The order of the low levels of He₃H₂⁶⁺ (line, R = 1.5 bohr)

Two electrons move in the continuum around fixed nuclei: He(1), H(1), He(2), He(3) and H(2) lie on a line in that order, with spacing R, where R = 1.5. In atomic units Ĥ = h₁ + h₂ + 1/r₁₂, with h = −∇²/2 − 2/r_He(1) − 1/r_H(1) − 2/r_He(2) − 2/r_He(3) − 1/r_H(2). Energies omit the nuclear repulsion, 3·2/1.5 + 4/1.5 + 2·2/3 + 4/3 + 1/4.5 + 4/4.5 + 2/6 ≈ 10.778. The point group is C∞v, of whose rotations about the z axis only multiples of 45° are used to sort the states. Levels are numbered 1¹Σ⁺, 2¹Σ⁺, … in each sector. How much of their order can be proved?

Bounds are rounded outwards (lower ones down, upper ones up). Gaps come from the printed numbers.

The states of h below −1.5 are counted by the eigenvalues above 1 of its Birman–Schwinger kernel. Expanding that in 3250 Sturmians, with a bound on the rest, shows that eigenvalue number 25 is at most 0.993, so there are only 24: 10×σ + 5×π + 2×δ. Gaussian orbitals |i⟩ approximate those, and 3×σ + π more allow for correlation. Bounds on their residuals prove h ≥ Σ eᵢ|i⟩⟨i| − 1.5(1 − P), where P projects on all 29. These are the main ones used below, with their radius about the centre of charge, their mean inverse distance from each kind of centre (which shows where they sit) and their e:

orbital | √⟨r²⟩ | ⟨1/r_He(1)⟩ | ⟨1/r_H(1)⟩ | ⟨1/r_He(2)⟩ | ⟨1/r_He(3)⟩ | ⟨1/r_H(2)⟩ | e
1σ | 1.21 | 0.30 | 0.55 | 1.61 | 1.16 | 0.43 | −5.177
2σ | 1.67 | 0.33 | 0.58 | 1.09 | 1.51 | 0.55 | −4.446
3σ | 2.59 | 1.70 | 0.83 | 0.48 | 0.33 | 0.21 | −4.055
4σ | 2.09 | 0.88 | 1.11 | 0.72 | 0.45 | 0.33 | −3.196

Without repulsion a configuration has its bare energy, the sum of its e. A state with an electron outside P is only known to lie above −5.177 − 1.5 = −6.677, a ceiling on every bound from these orbitals. Bazley's projection restores part of the repulsion: by Cauchy–Schwarz, 1/r₁₂ is at least the operator that is (Q r₁₂ Q)⁻¹ on a set Q of configurations and 0 elsewhere, so that replacement lowers every level. Here Q holds all 841 products, and the true Ĥ in the same space gives upper bounds (90 s). Each gap is relative to the level's distance below the one-electron ion at −5.171.

level | leading configuration (uncertified) | its bare energy | lower | upper | gap
1¹Σ⁺ | (1σ)² 91% | −5.177 − 5.177 = −10.354 | −9.478 | −9.410 | 1.6%
1³Σ⁺ | 1σ 2σ 87% | −5.177 − 4.446 = −9.623 | −9.075 | −9.054 | 0.54%
2¹Σ⁺ | 1σ 3σ 79% | −5.177 − 4.055 = −9.232 | −8.936 | −8.919 | 0.45%
2³Σ⁺ | 1σ 3σ 86% | −5.177 − 4.055 = −9.232 | −8.875 | −8.858 | 0.46%
3¹Σ⁺ | 1σ 2σ 70% | −5.177 − 4.446 = −9.623 | −8.573 | −8.465 | 3.3%
4¹Σ⁺ | 2σ 3σ 54% | −4.446 − 4.055 = −8.501 | −8.249 | −8.219 | 0.98%
3³Σ⁺ | 2σ 3σ 98% | −4.446 − 4.055 = −8.501 | −8.189 | −8.176 | 0.43%
5¹Σ⁺ | (2σ)² 40% | −4.446 − 4.446 = −8.892 | −7.976 | −7.896 | 2.9%
4³Σ⁺ | 1σ 4σ 96% | −5.177 − 3.196 = −8.373 | −7.905 | −7.882 | 0.85%

The same calculation puts every other level at −7.796 or above, so exactly 5·1 + 4·3 = 17 states lie lower, counting each level's spin and spatial degeneracy. The proved order is 1¹Σ⁺ < 1³Σ⁺ < 2¹Σ⁺ < 2³Σ⁺ < 3¹Σ⁺ < 4¹Σ⁺ < 3³Σ⁺ < {5¹Σ⁺, 4³Σ⁺}, with overlapping enclosures in braces. Repulsion puts 2³Σ⁺ below 3¹Σ⁺, although 1σ 3σ starts 0.391 above 1σ 2σ.

Separate Temple–Lehmann bounds with correlated Gaussians narrow 1¹Σ⁺ to [−9.418900, −9.418090] and 1³Σ⁺ to [−9.05863, −9.05512].

Where one configuration makes up at least half of both a triplet and a singlet of the same symmetry, the best of these enclosures test Hund's rule. The means are those of the pure configuration in each spin:

configuration | levels | ⟨r₁₂⟩ | ⟨1/r₁₂⟩ | singlet − triplet | lower level
1σ 2σ | 1³Σ⁺, 3¹Σ⁺ | 1.92, 1.19 | 0.598, 1.20 | [0.48212, 0.59363] | triplet
1σ 3σ | 2³Σ⁺, 2¹Σ⁺ | 3.19, 3.16 | 0.357, 0.420 | [−0.078, −0.044] | singlet
2σ 3σ | 3³Σ⁺, 4¹Σ⁺ | 3.65, 3.19 | 0.320, 0.470 | [−0.073, −0.030] | singlet